# Anderson's bound from overlapping clusters, with boundary terms: one C–S π bond and three lone pairs of the anion N=C(N)C[S-] with its C2–C4 bond stretched to 3.70 Å

The anion C₂H₅N₂S⁻ (SMILES N=C(N)C[S-], with its heavy atoms numbered from the left), with its C2–C4 bond stretched from 1.51 to 3.70 Å. Bond lengths in Å: C4–S 1.82. We keep 8 electrons in 5 atom-centred combinations of RHF/6-31G orbitals, and freeze the other 40. They are 1 = sp(N1), 2 = sp(C2), 3 = p(C4), 4 = p(S), 5 = p′(S). Only the Coulomb integrals (pp|qq) and the larger exchange integrals (pq|pq) are kept, and the mean field of the others is included in h. Off-diagonal elements of h that are smaller than 40 millihartree are dropped.

H = Σ h_pq E_pq + ½ Σ (pq|rs) (E_pq E_rs − δ_qr E_ps), where E_pq = a†_p↑ a_q↑ + a†_p↓ a_q↓. It is defined by these rounded integrals, in units of 10 millihartree, with h_pq = h_qp and (pq|rs) = (qp|rs) = (rs|pq). Any others are zero.
h11 = −195, h22 = −183, h33 = −165, h44 = −184, h55 = −184, h12 = −5, h23 = 5, h34 = −8
(11|11) = 74, (11|22) = 28, (11|33) = 13, (11|44) = 9, (11|55) = 9, (22|22) = 63, (22|33) = 19, (22|44) = 13, (22|55) = 12, (33|33) = 59, (33|44) = 25, (33|55) = 24, (44|44) = 47, (44|55) = 41, (55|55) = 46
(45|45) = 3

Proved bounds are rounded outwards, and the gaps between them come from the printed numbers. Means, estimates and other approximate numbers below are rounded one at a time, so a list of them can miss its exact total in the last digit, and one that shows as zero may just be small. The bounds and gains that are used to compare choices come from unrounded coefficients, so a proof with rounded ones can differ from them. Choices that are combined are tuned again together, so their gains do not simply add.

The aim is to bound the lowest energy E of 8 electrons from below. If H is a sum of terms H_c on small clusters, and each has the lowest level e_c, then every H_c − e_c is a sum of squares, and E ≥ Σ e_c. Let z1 = E_11 − 1 be the excess of electrons in orbital 1, S1 its spin, T12 = E_12 + E_21 a hop and P12 = (E_12² + E_21²)/2 a pair hop, and so on.

## A trial state

For an upper bound use a Gutzwiller state ψ. Start from the determinant with these molecular orbitals, given as unnormalized combinations of orbitals 1 to 5:
two electrons in each of (20, 0, 1, 0, 0), (0, 20, −4, 1, 0), (0, 1, 11, 20, 0) and (0, 0, 0, 0, 1)
Expand it in occupations of the original orbitals, and multiply each term by g_p for every doubly occupied p, with g = (1, 0.45, 0.55, 0.45, 1).
Summing exactly over its determinants gives ⟨z⟩ ≈ (1.00, 0.85, −0.12, 0.27, 1.00) and E ≤ −844.43.

## Making H short-ranged

Choose a few clusters so that every hop and exchange integral lies in one, preferring those whose couplings are strong and share an orbital: A = {1, 2, 3}, B = {2, 3, 4} and C = {3, 4, 5}. We allow at most four clusters of three orbitals, and stop sooner if an extra one would add little in that respect.
In terms of the z, H has the constant −719.5, the linear terms −99 z1 − 79.5 z2 − 54.5 z3 − 74 z4 − 76.5 z5, and the repulsion ½ Σ J_pq z_p z_q, with J_pq = (pp|qq) − ½ (pq|pq) for p ≠ q and J_pp = (pp|pp). An exchange integral also contributes (pq|pq)(P_pq − 2 S_p·S_q). The repulsion reaches beyond the clusters, so split it into a part that fits inside them and a long-ranged part W(z) that is a sum of squares when the charges add up to zero. The more is kept inside, the less is lost with W. Tuned numerically for clusters that share each term equally, and rounded, the part inside is
12 z1² + 32.9 z2² + 37.9 z3² + 16.4 z4² + 0.2 z5² + 14.5 z1 z2 + 16.3 z1 z3 + 30.5 z2 z3 + 10 z2 z4 + 26.5 z3 z4 + 12.8 z3 z5 + 11.7 z4 z5
Exact elimination shows that the rest, W, is nonnegative for charges that add up to zero. So W(z − m) ≥ 0 for m = (1, 0.8, −0.1, 0.3, 1), which is near ⟨z⟩ and has the same sum as z. Dropping that square leaves W(z) − W(z − m), which has at most a constant and terms that are linear in z. Since Σ z = 3, we can also take a tuned chemical potential μ = 15.4 from every linear term and put it in the constant, which matters because the number of electrons in a cluster is not fixed. Then
H ≥ −762.094 − 41.57 z1 − 69.59 z2 − 69.97 z3 − 45.79 z4 − 20.48 z5 + 12 z1² + 32.9 z2² + 37.9 z3² + 16.4 z4² + 0.2 z5² + 14.5 z1 z2 + 16.3 z1 z3 + 30.5 z2 z3 + 10 z2 z4 + 26.5 z3 z4 + 12.8 z3 z5 + 11.7 z4 z5 − 5 T12 + 5 T23 − 8 T34 − 6 S4·S5 + 3 P45

## Equal shares

Divide each term about equally among the clusters that contain it:
HA = −41.57 z1 − 34.8 z2 − 23.3 z3 + 12 z1² + 16.4 z2² + 12.6 z3² + 14.5 z1 z2 − 5 T12 + 16.3 z1 z3 + 15.3 z2 z3 + 2.5 T23
HB = −34.79 z2 − 23.3 z3 − 22.9 z4 + 16.5 z2² + 12.6 z3² + 8.2 z4² + 15.2 z2 z3 + 2.5 T23 + 10 z2 z4 + 13.3 z3 z4 − 4 T34
HC = −23.37 z3 − 22.89 z4 − 20.48 z5 + 12.7 z3² + 8.2 z4² + 0.2 z5² + 13.2 z3 z4 − 4 T34 + 12.8 z3 z5 + 11.7 z4 z5 − 6 S4·S5 + 3 P45

| cluster | lowest level, rounded down, with its three best numbers of electrons |
| --- | --- |
| A | −34.18 with 4 (singlet); −34.17 with 5 (doublet); −12.57 with 6 (singlet) |
| B | −6.12 with 3 (doublet); −24.94 with 4 (singlet); −24.92 with 5 (doublet) |
| C | −9.39 with 3 (doublet); −25.45 with 4 (singlet); −25.46 with 5 (doublet) |

So E ≥ −762.094 − 34.18 − 24.94 − 25.46 = −846.674.

## Where the clusters disagree

The bound can be low because we dropped a square, or because the separate ground states of the clusters fail to fit together into one state of all the electrons. To fit, they must at least agree about the orbitals that they share. We compare seven types of operator on those orbitals: charges, squared charges, products of charges, hops, spin couplings, pair hops and hops times charges, by which we mean (z_p + z_q) T_pq. Here are the means in those ground states, for up to three operators of each type, on which they differ most.

| operator | in each cluster | in ψ |
| --- | --- | --- |
| z2 | 0.36 in A, 0.88 in B | 0.85 |
| z3 | −0.29 in A, −0.21 in B, 0.23 in C | −0.12 |
| z4 | 0.33 in B, 0.77 in C | 0.27 |
| z2² | 0.38 in A, 0.88 in B | 0.85 |
| z3² | 0.32 in A, 0.39 in B, 0.23 in C | 0.28 |
| z4² | 0.43 in B, 0.77 in C | 0.33 |
| z2 z3 | −0.32 in A, −0.25 in B | −0.17 |
| T23 | −1.48 in A, −0.75 in B | −0.77 |
| S2·S3 | −0.46 in A, −0.06 in B | −0.08 |
| P23 | 0.11 in A, 0.03 in B | 0.03 |
| (z2 + z3) T23 | −0.03 in A, −0.30 in B | −0.35 |
| z3 z4 | −0.35 in B, 0.00 in C | −0.23 |
| T34 | 1.69 in B, 0.84 in C | 1.52 |
| S3·S4 | −0.40 in B, 0.00 in C | −0.46 |
| P34 | 0.24 in B, 0.00 in C | 0.15 |
| (z3 + z4) T34 | 0.12 in B, 0.84 in C | 0.14 |

Adding x times an operator to one cluster and taking it from another leaves the sum unchanged. To first order it raises the bound by x times the difference of the means, so it should be added where its mean is larger. But that holds only until another level of a cluster becomes its lowest, which can be almost at once, as tuning μ tends to leave two levels nearly tied. So the means are only a guide. Even operators that aren't in H can be moved.

Here is the bound when some types of operator may be moved in the best way, with μ and the split of the repulsion tuned again each time (computed, not proved). With exactly equal shares it is about −846.61, and all the types together would give about −844.46. To find which of them matter, add them one at a time, best first. Stop at four, or once all the rest would gain less than 1 millihartree or 8% of the remaining gap to the upper bound. Besides rounding, two things can make a proof fall short of these bounds: its tuning favours small coefficients, and leaves W a safety margin.

Alone: charges, −844.53; squared charges, −845.55; products of charges, −845.97; hops, −846.60; spin couplings, −846.46; pair hops, −846.61; hops times charges, −846.53. Take the charges.

## A second bound

Tuned again for that choice, and rounded, the part inside is
34.7 z1² + 29.1 z2² + 4.4 z3² + 16.3 z4² + 9.5 z5² + 23.8 z1 z2 − 13.9 z1 z3 − 8.4 z2 z3 + 3.5 z2 z4 − 7.1 z3 z4 − 10.6 z3 z5 + 22.7 z4 z5
Exact elimination shows that the new W is also nonnegative for charges that add up to zero. With the same m, and μ = 5.1,
H ≥ −745.11 − 87.13 z1 − 64.45 z2 + 28.43 z3 − 44.59 z4 − 34.42 z5 + 34.7 z1² + 29.1 z2² + 4.4 z3² + 16.3 z4² + 9.5 z5² + 23.8 z1 z2 − 13.9 z1 z3 − 8.4 z2 z3 + 3.5 z2 z4 − 7.1 z3 z4 − 10.6 z3 z5 + 22.7 z4 z5 − 5 T12 + 5 T23 − 8 T34 − 6 S4·S5 + 3 P45

Letting the charges move, and rounding, gives
HA = −87.13 z1 − 43.1 z2 + 17.3 z3 + 34.7 z1² + 14.6 z2² + 1.5 z3² + 23.8 z1 z2 − 5 T12 − 13.9 z1 z3 − 4.2 z2 z3 + 2.5 T23
HB = −21.35 z2 + 1.7 z3 − 12.4 z4 + 14.5 z2² + 1.5 z3² + 8.2 z4² − 4.2 z2 z3 + 2.5 T23 + 3.5 z2 z4 − 3.5 z3 z4 − 4 T34
HC = 9.43 z3 − 32.19 z4 − 34.42 z5 + 1.4 z3² + 8.1 z4² + 9.5 z5² − 3.6 z3 z4 − 4 T34 − 10.6 z3 z5 + 22.7 z4 z5 − 6 S4·S5 + 3 P45

| cluster | lowest level, rounded down, with its three best numbers of electrons |
| --- | --- |
| A | −57.79 with 4 (singlet); −57.78 with 5 (doublet); −56.43 with 6 (singlet) |
| B | −12.15 with 4 (singlet); −12.12 with 5 (doublet); −12.05 with 6 (singlet) |
| C | −29.63 with 3 (doublet); −29.59 with 5 (doublet); −29.68 with 6 (singlet) |

So E ≥ −745.11 − 57.79 − 12.15 − 29.68 = −844.73.

The lower bound is at most 0.30 below the upper bound. Evaluating each nonnegative part in ψ shows where that slack lies.

| part | slack |
| --- | --- |
| the dropped square W(z − m) | 0.05 |
| cluster A, above its lowest level | 0.08 |
| cluster B, above its lowest level | 0.01 |
| cluster C, above its lowest level | 0.14 |
| rounding of the total and of the rows above | 0.02 |

## Result

So −844.73 ≤ E ≤ −844.43 is proved for this Hamiltonian. The window is 0.30 wide (about 3.0 millihartree). Diagonalizing in floating point gives E ≈ −844.46, which isn't part of the proof.

# The same method for 8 electrons in 5 orbitals of the azide ion with its N1–N2–N3 angle at 95°

The azide ion (N₃⁻, SMILES [N-]=[N+]=[N-], with its heavy atoms numbered from the left), with its N1–N2–N3 angle set to 95°. Bond lengths in Å: N1–N2, N2–N3 1.16. We keep 8 electrons in 5 atom-centred combinations of RHF/6-31G* orbitals, and freeze the other 14. They are 1 = sp(N1), 2 = sp(N3), 3 = p(N1), 4 = p(N2), 5 = p(N3). Only the Coulomb integrals (pp|qq) and the larger exchange integrals (pq|pq) are kept, and the mean field of the others is included in h. Off-diagonal elements of h that are smaller than 30 millihartree are dropped.

H = Σ h_pq E_pq + ½ Σ (pq|rs) (E_pq E_rs − δ_qr E_ps), where E_pq = a†_p↑ a_q↑ + a†_p↓ a_q↓. It is defined by these rounded integrals, in units of 10 millihartree, with h_pq = h_qp and (pq|rs) = (qp|rs) = (rs|pq). Any others are zero.
h11 = −316, h22 = −316, h33 = −297, h44 = −284, h55 = −297, h34 = −19, h45 = −19
(11|11) = 73, (11|22) = 23, (11|33) = 63, (11|44) = 33, (11|55) = 25, (22|22) = 73, (22|33) = 25, (22|44) = 33, (22|55) = 63, (33|33) = 69, (33|44) = 39, (33|55) = 28, (44|44) = 77, (44|55) = 39, (55|55) = 69
(13|13) = 10, (25|25) = 10

The aim is to bound the lowest energy E of 8 electrons from below.

## A trial state

For an upper bound use a Gutzwiller state ψ. Start from the determinant with these molecular orbitals, given as unnormalized combinations of orbitals 1 to 5:
two electrons in each of (1, 0, 0, 0, 0), (0, 1, 0, 0, 0), (0, 0, 5, 2, −1) and (0, 0, −1, 2, 5)
Expand it in occupations of the original orbitals, and multiply each term by g_p for every doubly occupied p, with g = (1, 1, 0.5, 0.9, 0.5).
Summing exactly over its determinants gives ⟨z⟩ ≈ (1.00, 1.00, 0.43, 0.15, 0.43) and E ≤ −1373.93.

## Making H short-ranged

Choose a few clusters so that every hop and exchange integral lies in one, preferring those whose couplings are strong and share an orbital: A = {1, 3, 4}, B = {2, 4, 5} and C = {3, 4, 5}. We allow at most four clusters of three orbitals, and stop sooner if an extra one would add little in that respect.
In terms of the z, H has the constant −1149, the linear terms −140.5 z1 − 140.5 z2 − 112.5 z3 − 101.5 z4 − 112.5 z5, and the repulsion ½ Σ J_pq z_p z_q, with J_pq = (pp|qq) − ½ (pq|pq) for p ≠ q and J_pp = (pp|pp). An exchange integral also contributes (pq|pq)(P_pq − 2 S_p·S_q). The repulsion reaches beyond the clusters, so split it into a part that fits inside them and a long-ranged part W(z) that is a sum of squares when the charges add up to zero. Tuned numerically for clusters that share each term equally, and rounded, the part inside is
−4.4 z1² − 4.4 z2² + 25.7 z3² + 51.4 z4² + 25.7 z5² + 20 z1 z3 + 24.7 z1 z4 + 24.7 z2 z4 + 20 z2 z5 + 44.3 z3 z4 + 13.4 z3 z5 + 44.3 z4 z5
Exact elimination shows that the rest, W, is nonnegative for charges that add up to zero. So W(z − m) ≥ 0 for m = (1, 1, 0.4, 0.2, 0.4), which is near ⟨z⟩ and has the same sum as z. Dropping that square leaves W(z) − W(z − m), which has at most a constant and terms that are linear in z. Since Σ z = 3, we can also take a tuned chemical potential μ = 44.5 from every linear term and put it in the constant, which matters because the number of electrons in a cluster is not fixed. Then
H ≥ −1177.808 − 53.34 z1 − 53.34 z2 − 82.18 z3 − 138.8 z4 − 82.18 z5 − 4.4 z1² − 4.4 z2² + 25.7 z3² + 51.4 z4² + 25.7 z5² + 20 z1 z3 + 24.7 z1 z4 + 24.7 z2 z4 + 20 z2 z5 + 44.3 z3 z4 + 13.4 z3 z5 + 44.3 z4 z5 − 20 S1·S3 + 10 P13 − 20 S2·S5 + 10 P25 − 19 T34 − 19 T45

## Equal shares

Divide each term about equally among the clusters that contain it:
HA = −53.34 z1 − 41.1 z3 − 46.3 z4 − 4.4 z1² + 12.8 z3² + 17.1 z4² + 20 z1 z3 − 20 S1·S3 + 10 P13 + 24.7 z1 z4 + 22.1 z3 z4 − 9.5 T34
HB = −53.34 z2 − 46.3 z4 − 41.1 z5 − 4.4 z2² + 17.1 z4² + 12.8 z5² + 24.7 z2 z4 + 20 z2 z5 − 20 S2·S5 + 10 P25 + 22.1 z4 z5 − 9.5 T45
HC = −41.08 z3 − 46.2 z4 − 41.08 z5 + 12.9 z3² + 17.2 z4² + 12.9 z5² + 22.2 z3 z4 − 9.5 T34 + 13.4 z3 z5 + 22.2 z4 z5 − 9.5 T45

| cluster | lowest level, rounded down, with its three best numbers of electrons |
| --- | --- |
| A | −73.77 with 4 (singlet); −73.83 with 5 (doublet); −48.44 with 6 (singlet) |
| B | −73.77 with 4 (singlet); −73.83 with 5 (doublet); −48.44 with 6 (singlet) |
| C | −53.05 with 4 (singlet); −52.99 with 5 (doublet); −27.56 with 6 (singlet) |

So E ≥ −1177.808 − 73.83 − 73.83 − 53.05 = −1378.518.

## Where the clusters disagree

The bound can be low because we dropped a square, or because the separate ground states of the clusters fail to fit together into one state of all the electrons. Here are the means in those ground states, for up to three operators of each type, on which they differ most.

| operator | in each cluster | in ψ |
| --- | --- | --- |
| z3 | 0.60 in A, 0.49 in C | 0.43 |
| z4 | 0.40 in A, 0.40 in B, 0.01 in C | 0.15 |
| z5 | 0.60 in B, 0.49 in C | 0.43 |
| z3² | 0.60 in A, 0.57 in C | 0.48 |
| z4² | 0.40 in A, 0.40 in B, 0.47 in C | 0.43 |
| z5² | 0.60 in B, 0.57 in C | 0.48 |
| z3 z4 | 0.00 in A, −0.23 in C | −0.14 |
| T34 | 0.98 in A, 1.40 in C | 1.34 |
| S3·S4 | 0.00 in A, −0.20 in C | −0.21 |
| P34 | 0.00 in A, 0.18 in C | 0.13 |
| (z3 + z4) T34 | 0.98 in A, 0.42 in C | 0.51 |
| z4 z5 | 0.00 in B, −0.23 in C | −0.14 |
| T45 | 0.98 in B, 1.40 in C | 1.34 |
| S4·S5 | 0.00 in B, −0.20 in C | −0.21 |
| P45 | 0.00 in B, 0.18 in C | 0.13 |
| (z4 + z5) T45 | 0.98 in B, 0.42 in C | 0.51 |

Here is the bound when some types of operator may be moved in the best way, with μ and the split of the repulsion tuned again each time (computed, not proved). With exactly equal shares it is about −1378.35, and all the types together would give about −1373.98.

Alone: charges, −1373.98; squared charges, −1378.16; products of charges, −1378.21; hops, −1378.34; spin couplings, −1378.28; pair hops, −1378.34; hops times charges, −1376.06. Take the charges.

## A second bound

Tuned again for that choice, and rounded, the part inside is
11.7 z1² + 11.7 z2² + 20.7 z3² + 2.9 z4² + 20.7 z5² + 32.8 z1 z3 − 13.8 z1 z4 − 13.8 z2 z4 + 32.8 z2 z5 − 10.3 z3 z4 + 0.6 z3 z5 − 10.3 z4 z5
Exact elimination shows that the new W is also nonnegative for charges that add up to zero. With the same m, and μ = 34.6,
H ≥ −1194.792 − 73.06 z1 − 73.06 z2 − 65.04 z3 + 11.18 z4 − 65.04 z5 + 11.7 z1² + 11.7 z2² + 20.7 z3² + 2.9 z4² + 20.7 z5² + 32.8 z1 z3 − 13.8 z1 z4 − 13.8 z2 z4 + 32.8 z2 z5 − 10.3 z3 z4 + 0.6 z3 z5 − 10.3 z4 z5 − 20 S1·S3 + 10 P13 − 20 S2·S5 + 10 P25 − 19 T34 − 19 T45

Letting the charges move, and rounding, gives
HA = −73.06 z1 − 48.5 z3 + 9.4 z4 + 11.7 z1² + 10.3 z3² + z4² + 32.8 z1 z3 − 20 S1·S3 + 10 P13 − 13.8 z1 z4 − 5.2 z3 z4 − 9.5 T34
HB = −73.06 z2 + 9.4 z4 − 48.5 z5 + 11.7 z2² + z4² + 10.3 z5² − 13.8 z2 z4 + 32.8 z2 z5 − 20 S2·S5 + 10 P25 − 5.2 z4 z5 − 9.5 T45
HC = −16.54 z3 − 7.62 z4 − 16.54 z5 + 10.4 z3² + 0.9 z4² + 10.4 z5² − 5.1 z3 z4 − 9.5 T34 + 0.6 z3 z5 − 5.1 z4 z5 − 9.5 T45

| cluster | lowest level, rounded down, with its three best numbers of electrons |
| --- | --- |
| A | −75.25 with 4 (singlet); −75.32 with 5 (doublet); −75.36 with 6 (singlet) |
| B | −75.25 with 4 (singlet); −75.32 with 5 (doublet); −75.36 with 6 (singlet) |
| C | −28.72 with 4 (singlet); −28.62 with 5 (doublet); −28.6 with 6 (singlet) |

So E ≥ −1194.792 − 75.36 − 75.36 − 28.72 = −1374.232.

The lower bound is at most 0.31 below the upper bound.

| part | slack |
| --- | --- |
| the dropped square W(z − m) | 0.06 |
| cluster A, above its lowest level | 0.10 |
| cluster B, above its lowest level | 0.10 |
| cluster C, above its lowest level | 0.03 |
| rounding of the total and of the rows above | 0.02 |

## Result

So, rounding outwards, −1374.24 ≤ E ≤ −1373.93 is proved for this Hamiltonian. The window is 0.31 wide (about 3.1 millihartree). Diagonalizing in floating point gives E ≈ −1373.98, which isn't part of the proof.

# The same method for 8 electrons in 5 orbitals of the azide ion with its N1–N2–N3 angle at 135°

The azide ion (N₃⁻, SMILES [N-]=[N+]=[N-], with its heavy atoms numbered from the left), with its N1–N2–N3 angle set to 135°. Bond lengths in Å: N1–N2, N2–N3 1.16. We keep 8 electrons in 5 atom-centred combinations of RHF/6-31G* orbitals, and freeze the other 14. They are 1 = sp(N1), 2 = sp(N3), 3 = p(N1), 4 = p(N2), 5 = p(N3). Only the Coulomb integrals (pp|qq) and the larger exchange integrals (pq|pq) are kept, and the mean field of the others is included in h. Off-diagonal elements of h that are smaller than 30 millihartree are dropped.

H = Σ h_pq E_pq + ½ Σ (pq|rs) (E_pq E_rs − δ_qr E_ps), where E_pq = a†_p↑ a_q↑ + a†_p↓ a_q↓. It is defined by these rounded integrals, in units of 10 millihartree, with h_pq = h_qp and (pq|rs) = (qp|rs) = (rs|pq). Any others are zero.
h11 = −302, h22 = −302, h33 = −282, h44 = −286, h55 = −282, h34 = −20, h35 = 4, h45 = −20
(11|11) = 74, (11|22) = 18, (11|33) = 63, (11|44) = 33, (11|55) = 21, (22|22) = 74, (22|33) = 21, (22|44) = 33, (22|55) = 63, (33|33) = 70, (33|44) = 39, (33|55) = 24, (44|44) = 77, (44|55) = 39, (55|55) = 70
(13|13) = 10, (25|25) = 10

The aim is to bound the lowest energy E of 8 electrons from below.

## A trial state

For an upper bound use a Gutzwiller state ψ. Start from the determinant with these molecular orbitals, given as unnormalized combinations of orbitals 1 to 5:
two electrons in each of (1, 0, 0, 0, 0), (0, 1, 0, 0, 0), (0, 0, 10, 5, −1) and (0, 0, −1, 5, 10)
Expand it in occupations of the original orbitals, and multiply each term by g_p for every doubly occupied p, with g = (1, 1, 0.5, 0.9, 0.5).
Summing exactly over its determinants gives ⟨z⟩ ≈ (1.00, 1.00, 0.38, 0.23, 0.38) and E ≤ −1332.06.

## Making H short-ranged

Choose a few clusters so that every hop and exchange integral lies in one, preferring those whose couplings are strong and share an orbital: A = {1, 3, 4}, B = {2, 4, 5} and C = {3, 4, 5}. We allow at most four clusters of three orbitals, and stop sooner if an extra one would add little in that respect.
In terms of the z, H has the constant −1110, the linear terms −135 z1 − 135 z2 − 105 z3 − 103.5 z4 − 105 z5, and the repulsion ½ Σ J_pq z_p z_q, with J_pq = (pp|qq) − ½ (pq|pq) for p ≠ q and J_pp = (pp|pp). An exchange integral also contributes (pq|pq)(P_pq − 2 S_p·S_q). The repulsion reaches beyond the clusters, so split it into a part that fits inside them and a long-ranged part W(z) that is a sum of squares when the charges add up to zero. Tuned numerically for clusters that share each term equally, and rounded, the part inside is
−6.1 z1² − 6.1 z2² + 25.2 z3² + 45.1 z4² + 25.2 z5² + 20 z1 z3 + 22.7 z1 z4 + 22.7 z2 z4 + 20 z2 z5 + 37.5 z3 z4 + 8.8 z3 z5 + 37.5 z4 z5
Exact elimination shows that the rest, W, is nonnegative for charges that add up to zero. So W(z − m) ≥ 0 for m = (1, 1, 0.4, 0.2, 0.4), which is near ⟨z⟩ and has the same sum as z. Dropping that square leaves W(z) − W(z − m), which has at most a constant and terms that are linear in z. Since Σ z = 3, we can also take a tuned chemical potential μ = 47.5 from every linear term and put it in the constant, which matters because the number of electrons in a cluster is not fixed. Then
H ≥ −1128.564 − 52.64 z1 − 52.64 z2 − 79.28 z3 − 131.84 z4 − 79.28 z5 − 6.1 z1² − 6.1 z2² + 25.2 z3² + 45.1 z4² + 25.2 z5² + 20 z1 z3 + 22.7 z1 z4 + 22.7 z2 z4 + 20 z2 z5 + 37.5 z3 z4 + 8.8 z3 z5 + 37.5 z4 z5 − 20 S1·S3 + 10 P13 − 20 S2·S5 + 10 P25 − 20 T34 + 4 T35 − 20 T45

## Equal shares

Divide each term about equally among the clusters that contain it:
HA = −52.64 z1 − 39.6 z3 − 43.9 z4 − 6.1 z1² + 12.6 z3² + 15 z4² + 20 z1 z3 − 20 S1·S3 + 10 P13 + 22.7 z1 z4 + 18.8 z3 z4 − 10 T34
HB = −52.64 z2 − 43.9 z4 − 39.6 z5 − 6.1 z2² + 15 z4² + 12.6 z5² + 22.7 z2 z4 + 20 z2 z5 − 20 S2·S5 + 10 P25 + 18.8 z4 z5 − 10 T45
HC = −39.68 z3 − 44.04 z4 − 39.68 z5 + 12.6 z3² + 15.1 z4² + 12.6 z5² + 18.7 z3 z4 − 10 T34 + 8.8 z3 z5 + 4 T35 + 18.7 z4 z5 − 10 T45

| cluster | lowest level, rounded down, with its three best numbers of electrons |
| --- | --- |
| A | −75.43 with 4 (singlet); −75.35 with 5 (doublet); −53.14 with 6 (singlet) |
| B | −75.43 with 4 (singlet); −75.35 with 5 (doublet); −53.14 with 6 (singlet) |
| C | −57.54 with 4 (singlet); −57.63 with 5 (doublet); −36.9 with 6 (singlet) |

So E ≥ −1128.564 − 75.43 − 75.43 − 57.63 = −1337.054.

## Where the clusters disagree

The bound can be low because we dropped a square, or because the separate ground states of the clusters fail to fit together into one state of all the electrons. Here are the means in those ground states, for up to three operators of each type, on which they differ most.

| operator | in each cluster | in ψ |
| --- | --- | --- |
| z3 | −0.08 in A, 0.79 in C | 0.38 |
| z4 | 0.11 in A, 0.11 in B, 0.43 in C | 0.23 |
| z5 | −0.08 in B, 0.79 in C | 0.38 |
| z3² | 0.42 in A, 0.79 in C | 0.45 |
| z5² | 0.42 in B, 0.79 in C | 0.45 |
| z3 z4 | −0.39 in A, 0.21 in C | −0.11 |
| T34 | 1.93 in A, 0.70 in C | 1.31 |
| S3·S4 | −0.43 in A, 0.00 in C | −0.21 |
| P34 | 0.40 in A, 0.00 in C | 0.12 |
| (z3 + z4) T34 | 0.00 in A, 0.70 in C | 0.55 |
| z4 z5 | −0.39 in B, 0.21 in C | −0.11 |
| T45 | 1.93 in B, 0.70 in C | 1.31 |
| S4·S5 | −0.43 in B, 0.00 in C | −0.21 |
| P45 | 0.40 in B, 0.00 in C | 0.12 |
| (z4 + z5) T45 | 0.00 in B, 0.70 in C | 0.55 |

Here is the bound when some types of operator may be moved in the best way, with μ and the split of the repulsion tuned again each time (computed, not proved). With exactly equal shares it is about −1336.78, and all the types together would give about −1332.16.

Alone: charges, −1332.18; squared charges, −1336.43; products of charges, −1336.77; hops, −1336.77; spin couplings, −1336.65; pair hops, −1336.71; hops times charges, −1334.18. Take the charges.

## A second bound

Tuned again for that choice, and rounded, the part inside is
16.6 z1² + 16.6 z2² + 19.9 z3² + 3.1 z4² + 19.9 z5² + 36.8 z1 z3 − 8.3 z1 z4 − 8.3 z2 z4 + 36.8 z2 z5 − 11.4 z3 z4 − 6.1 z3 z5 − 11.4 z4 z5
Exact elimination shows that the new W is also nonnegative for charges that add up to zero. With the same m, and μ = 36.3,
H ≥ −1129.308 − 87.36 z1 − 87.36 z2 − 64.9 z3 − 2.72 z4 − 64.9 z5 + 16.6 z1² + 16.6 z2² + 19.9 z3² + 3.1 z4² + 19.9 z5² + 36.8 z1 z3 − 8.3 z1 z4 − 8.3 z2 z4 + 36.8 z2 z5 − 11.4 z3 z4 − 6.1 z3 z5 − 11.4 z4 z5 − 20 S1·S3 + 10 P13 − 20 S2·S5 + 10 P25 − 20 T34 + 4 T35 − 20 T45

Letting the charges move, and rounding, gives
HA = −87.36 z1 − 51 z3 + 2.9 z4 + 16.6 z1² + 9.9 z3² + z4² + 36.8 z1 z3 − 20 S1·S3 + 10 P13 − 8.3 z1 z4 − 5.7 z3 z4 − 10 T34
HB = −87.36 z2 + 2.9 z4 − 51 z5 + 16.6 z2² + z4² + 9.9 z5² − 8.3 z2 z4 + 36.8 z2 z5 − 20 S2·S5 + 10 P25 − 5.7 z4 z5 − 10 T45
HC = −13.9 z3 − 8.52 z4 − 13.9 z5 + 10 z3² + 1.1 z4² + 10 z5² − 5.7 z3 z4 − 10 T34 − 6.1 z3 z5 + 4 T35 − 5.7 z4 z5 − 10 T45

| cluster | lowest level, rounded down, with its three best numbers of electrons |
| --- | --- |
| A | −85 with 4 (singlet); −85.12 with 5 (doublet); −85.16 with 6 (singlet) |
| B | −85 with 4 (singlet); −85.12 with 5 (doublet); −85.16 with 6 (singlet) |
| C | −32.84 with 4 (singlet); −32.05 with 5 (doublet); −32.72 with 6 (singlet) |

So E ≥ −1129.308 − 85.16 − 85.16 − 32.84 = −1332.468.

The lower bound is at most 0.41 below the upper bound.

| part | slack |
| --- | --- |
| the dropped square W(z − m) | 0.05 |
| cluster A, above its lowest level | 0.13 |
| cluster B, above its lowest level | 0.13 |
| cluster C, above its lowest level | 0.10 |

## Result

So, rounding outwards, −1332.47 ≤ E ≤ −1332.06 is proved for this Hamiltonian. The window is 0.41 wide (about 4.1 millihartree). Diagonalizing in floating point gives E ≈ −1332.16, which isn't part of the proof.